An acceptor in a spherical valence band under uniaxial strain

The Luttinger parameters are γ₁ = 1 and γ₂ = γ₃ = 0.25. With spin-3/2 matrices J, in effective atomic units, H = 0.8125p² − 0.25(p·J)² + 0.05J_z² − 1/r. Enclose E, the lowest level with F_z = L_z + J_z = 1/2 and even parity, in the 3D continuum.

Bounds are rounded outwards (lower ones down, upper ones up). Gaps and percentages come from the printed numbers.

The bands' inverse masses are 0.5 and 1.5. At p = 0 the states J_z = 3/2, 1/2, −1/2, −3/2 have energies 0.1125, 0.0125, 0.0125 and 0.1125, so the lowest edge is E₀ = 0.0125. The kinetic energy is ½p·Gp for a 12×12 matrix G, whose symmetric choice has eigenvalues 0 (×4), 1.25 (×6) and 2.25 (×2). The momenta commute, so ½iε_abc J_c can be added to G_ab for free, which makes them 0.5 (×10) and 3.5 (×2).

The kinetic energy is at least 0.25p², and the sector's lowest Coulomb level has n = 1, so E ≥ −1/(2·0.5·1²) + 0.0125 ≥ −0.9875. From above, the trial function e^(−λr) with nℓ, m, spin = 1s, 0, 1/2 has ⟨H⟩ = 0.5λ² − λ + 0.0125, and λ = 1 gives E ≤ −0.4875.

To prove E ≥ ε, show that H − ε has no negative eigenvalue. For a share t of the kinetic energy, write H − ε = [t(p² + λ²)/2 − 1/r] + W. The bracket is diagonal in the Sturmians, which are Coulomb functions with the common exponent λ and ⟨1/r⟩ = 1. Its entries are tλn − 1, with n = radial nodes + ℓ + 1, so only the first few are negative. W is a sum of squares ‖Xψ‖². Projecting each Xψ on a few Sturmians can only lower it, and leaves a finite matrix (Bazley–Fox).

Take t = 0.49, λ = 1.7 and ε = −0.6956, so that W = ½p·(G − 0.49)p + diag(0.10005, 0.00005, 0.00005, 0.10005). Drop the last term, which is positive. Let c₁ to c₇ be ψ's coefficients on (nℓ, m, spin) = (1s, 0, 1/2), (2s, 0, 1/2), (3s, 0, 1/2), (3d, 2, −3/2), (3d, 1, −1/2), (3d, 0, 1/2), (3d, −1, 3/2). The bracket is nonnegative on all others, and on these it gives
  −0.167c₁² + 0.666c₂² + 1.499c₃² + 1.499c₄² + 1.499c₅² + 1.499c₆² + 1.499c₇².
Projected on n ≤ 2, the term in p·(G − t)p adds
  0.3251(c₁ − (√3/3)c₃ + 1.132c₄ − (50√6/153)c₆ + 1.132c₇)²
  + 0.8668(c₄ − 0.8492c₅ + 0.6866c₆ − 0.4807c₇)²
  + 0.02088(c₅ − 0.7238c₆ + 0.6812c₇)²
  + 0.01811(c₆ − 0.5545c₇)²
  + 0.01379(c₇)².
The sum has the diagonal 0.158, 0.666, 1.61, 2.78, 2.14, 2.14, 2.14. Eliminating c₇ down to c₁ gives the pivots 2.14, 1.98, 1.99, 2.51, 1.56, 0.666, 0.018. With no negative pivots, E ≥ −0.6956.

Now every square is projected on n ≤ N + 1 and ℓ ≤ max ℓ + 1. The upper bound is Rayleigh–Ritz's on n ≤ N, with its own λ, and both are checked in interval arithmetic.
N | max ℓ | functions | λ | t | lower | upper | gap/binding | seconds, given λ
1 | 0 | 1 | 1.7 | 0.47 | −0.682 | −0.48 | 0.32 | 0.09
2 | 1 | 2 | 1.6 | 0.49 | −0.655 | −0.48 | 0.27 | 0.1
3 | 2 | 7 | 1.6 | 0.49 | −0.639 | −0.617 | 0.034 | 0.1
5 | 4 | 21 | 1.6 | 0.49 | −0.6324 | −0.6269 | 0.0086 | 0.1
7 | 5 | 39 | 1.6 | 0.49 | −0.6304 | −0.62823 | 0.0034 | 0.1
10 | 6 | 82 | 1.6 | 0.49 | −0.62933 | −0.62849 | 0.0013 | 0.2
14 | 7 | 134 | 1.6 | 0.49 | −0.62892 | −0.628579 | 5.3e-4 | 0.2
20 | 8 | 260 | 1.6 | 0.49 | −0.62873 | −0.628603 | 2.0e-4 | 0.3
28 | 10 | 468 | 1.6 | 0.49 | −0.628654 | −0.628607 | 7.3e-5 | 0.8
34 | 12 | 682 | 1.6 | 0.49 | −0.628635 | −0.628607 | 4.4e-5 | 2
The binding energy obeys 0.641107 ≤ E₀ − E ≤ 0.641135, and relative gaps use its lower end. The earlier lower bounds fall short of the best upper one by 56% (heaviest mass) and 10% (the worked projection).

Keeping only the lowest angular momenta, at N = 20 and the same λ, with t searched afresh:
max ℓ | its weight in ψ at N = 34 (uncertified) | lower | upper
0 | 0.90192 | −0.639 | −0.48
2 | 0.09807 | −0.62873 | −0.628592
4 | 8.8e-6 | −0.62873 | −0.628603
6 | 7.1e-10 | −0.62873 | −0.628603

The best Ritz function's moments (uncertified), with the first trial's in brackets, are ⟨1/r⟩ ≈ 1.30 (1.00), ⟨r⟩ ≈ 1.20 (1.50), ⟨p²⟩ ≈ 2.06 (1.00), ⟨J_z⟩ ≈ 0.460 (0.500) and ⟨J_z²⟩ ≈ 0.402 (0.250).

Varying the coefficient of J_z²:
coefficient of J_z² | E₀ | binding at least | at most
0 | 0 | 0.64926 | 0.64934
0.025 | 0.00625 | 0.64503 | 0.64511
0.05 | 0.0125 | 0.64110 | 0.64114
0.1 | 0.025 | 0.63401 | 0.63408
0.2 | 0.05 | 0.62227 | 0.62234

The sector's lowest level of H + gJ_z² is concave in g, and its slope is the mean ⟨J_z²⟩. So the chords between lower bounds at ±g and E ≤ −0.628607 enclose that mean.
g | lower at g | lower at −g | mean ≥ | ≤
0.01 | −0.624639 | −0.632674 | 0.3968 | 0.4067
0.002 | −0.627832 | −0.629439 | 0.387 | 0.416
0.0002 | −0.628553 | −0.628715 | 0.27 | 0.54